The order of the low levels of LiHeH⁴⁺ (isosceles triangle with apex angle 120°, R = 0.8 bohr)

Two electrons move in the continuum around fixed nuclei: Li and H are each a distance R from He, at an angle of 120°, where R = 0.8. In atomic units Ĥ = h₁ + h₂ + 1/r₁₂, with h = −∇²/2 − 3/r_Li − 2/r_He − 1/r_H. Energies omit the nuclear repulsion, 2/0.8 + 6/0.8 + 3/1.386 ≈ 12.165. The point group is Cs, with Li at (0.48, 0, 0), He at (−0.30, −0.19, 0) and H at (−0.85, 0.38, 0). Levels are numbered 1¹A′, 2¹A′, … in each sector. How much of their order can be proved?

Bounds are rounded outwards (lower ones down, upper ones up). Gaps come from the printed numbers.

The states of h below −1.39 are counted by the eigenvalues above 1 of its Birman–Schwinger kernel. Expanding that in 1518 Sturmians, with a bound on the rest, shows that eigenvalue number 15 is at most 0.953, so there are only 14: 10×a′ + 4×a″. Gaussian orbitals |i⟩ approximate those, and 5×a′ + 2×a″ more allow for correlation. Bounds on their residuals prove h ≥ Σ eᵢ|i⟩⟨i| − 1.39(1 − P), where P projects on all 21. These are the main ones used below, with their radius about the centre of charge, their mean inverse distance from each kind of centre (which shows where they sit) and their e:

orbital | √⟨r²⟩ | ⟨1/r_Li⟩ | ⟨1/r_He⟩ | ⟨1/r_H⟩ | e
1a′ | 0.636 | 2.71 | 1.71 | 0.87 | −8.065
2a′ | 0.868 | 1.61 | 1.92 | 1.29 | −5.207
3a′ | 1.18 | 0.99 | 1.10 | 1.03 | −3.601
1a″ | 1.21 | 1.01 | 1.00 | 0.76 | −3.420
4a′ | 1.6 | 0.87 | 0.85 | 0.65 | −2.896
5a′ | 1.7 | 0.85 | 0.78 | 0.93 | −2.336

Without repulsion a configuration has its bare energy, the sum of its e. A state with an electron outside P is only known to lie above −8.065 − 1.39 = −9.455, a ceiling on every bound from these orbitals. Bazley's projection restores part of the repulsion: by Cauchy–Schwarz, 1/r₁₂ is at least the operator that is (Q r₁₂ Q)⁻¹ on a set Q of configurations and 0 elsewhere, so that replacement lowers every level. Here Q holds all 441 products, and the true Ĥ in the same space gives upper bounds (16 s). Each gap is relative to the level's distance below the one-electron ion at −8.063.

level | leading configuration (uncertified) | its bare energy | lower | upper | gap
1¹A′ | (1a′)² 97% | −8.065 − 8.065 = −16.130 | −14.576 | −14.459 | 1.8%
1³A′ | 1a′ 2a′ 99% | −8.065 − 5.207 = −13.272 | −12.328 | −12.305 | 0.54%
2¹A′ | 1a′ 2a′ 94% | −8.065 − 5.207 = −13.272 | −11.887 | −11.756 | 3.5%
2³A′ | 1a′ 3a′ 98% | −8.065 − 3.601 = −11.666 | −10.833 | −10.808 | 0.91%
3¹A′ | 1a′ 3a′ 95% | −8.065 − 3.601 = −11.666 | −10.713 | −10.646 | 2.6%
1³A″ | 1a′ 1a″ 98% | −8.065 − 3.420 = −11.485 | −10.651 | −10.626 | 0.98%
1¹A″ | 1a′ 1a″ 95% | −8.065 − 3.420 = −11.485 | −10.541 | −10.482 | 2.4%
3³A′ | 1a′ 4a′ 97% | −8.065 − 2.896 = −10.961 | −10.276 | −10.260 | 0.73%
4¹A′ | 1a′ 4a′ 93% | −8.065 − 2.896 = −10.961 | −10.190 | −10.144 | 2.2%
4³A′ | 1a′ 5a′ 95% | −8.065 − 2.336 = −10.401 | −9.786 | −9.737 | 2.9%
5¹A′ | 1a′ 5a′ 91% | −8.065 − 2.336 = −10.401 | −9.734 | −9.636 | 6.2%

The same calculation puts every other level at −9.564 or above, so exactly 6·1 + 5·3 = 21 states lie lower, counting each level's spin and spatial degeneracy. The proved order is 1¹A′ < 1³A′ < 2¹A′ < 2³A′ < {3¹A′, 1³A″} < 1¹A″ < 3³A′ < 4¹A′ < 4³A′ < 5¹A′, with overlapping enclosures in braces.

Separate Temple–Lehmann bounds with correlated Gaussians narrow 1¹A′ to [−14.4682837, −14.4682366], 1³A′ to [−12.306972, −12.306816], 2¹A′ to [−11.7717, −11.7705] and 1³A″ to [−10.630619, −10.630037]. That sharpens the order to 1¹A′ < 1³A′ < 2¹A′ < 2³A′ < 3¹A′ < 1³A″ < 1¹A″ < 3³A′ < 4¹A′ < 4³A′ < 5¹A′.

Where one configuration makes up at least half of both a triplet and a singlet of the same symmetry, the best of these enclosures test Hund's rule. The means are those of the pure configuration in each spin:

configuration | levels | ⟨r₁₂⟩ | ⟨1/r₁₂⟩ | singlet − triplet | lower level
1a′ 2a′ | 1³A′, 2¹A′ | 1.17, 0.865 | 0.988, 1.63 | [0.535116, 0.536472] | triplet
1a′ 3a′ | 2³A′, 3¹A′ | 1.32, 1.19 | 0.887, 1.10 | [0.095, 0.187] | triplet
1a′ 1a″ | 1³A″, 1¹A″ | 1.32, 1.19 | 0.893, 1.10 | [0.089037, 0.148619] | triplet
1a′ 4a′ | 3³A′, 4¹A′ | 1.62, 1.57 | 0.728, 0.884 | [0.070, 0.132] | triplet
1a′ 5a′ | 4³A′, 5¹A′ | 1.78, 1.76 | 0.684, 0.792 | [0.003, 0.150] | triplet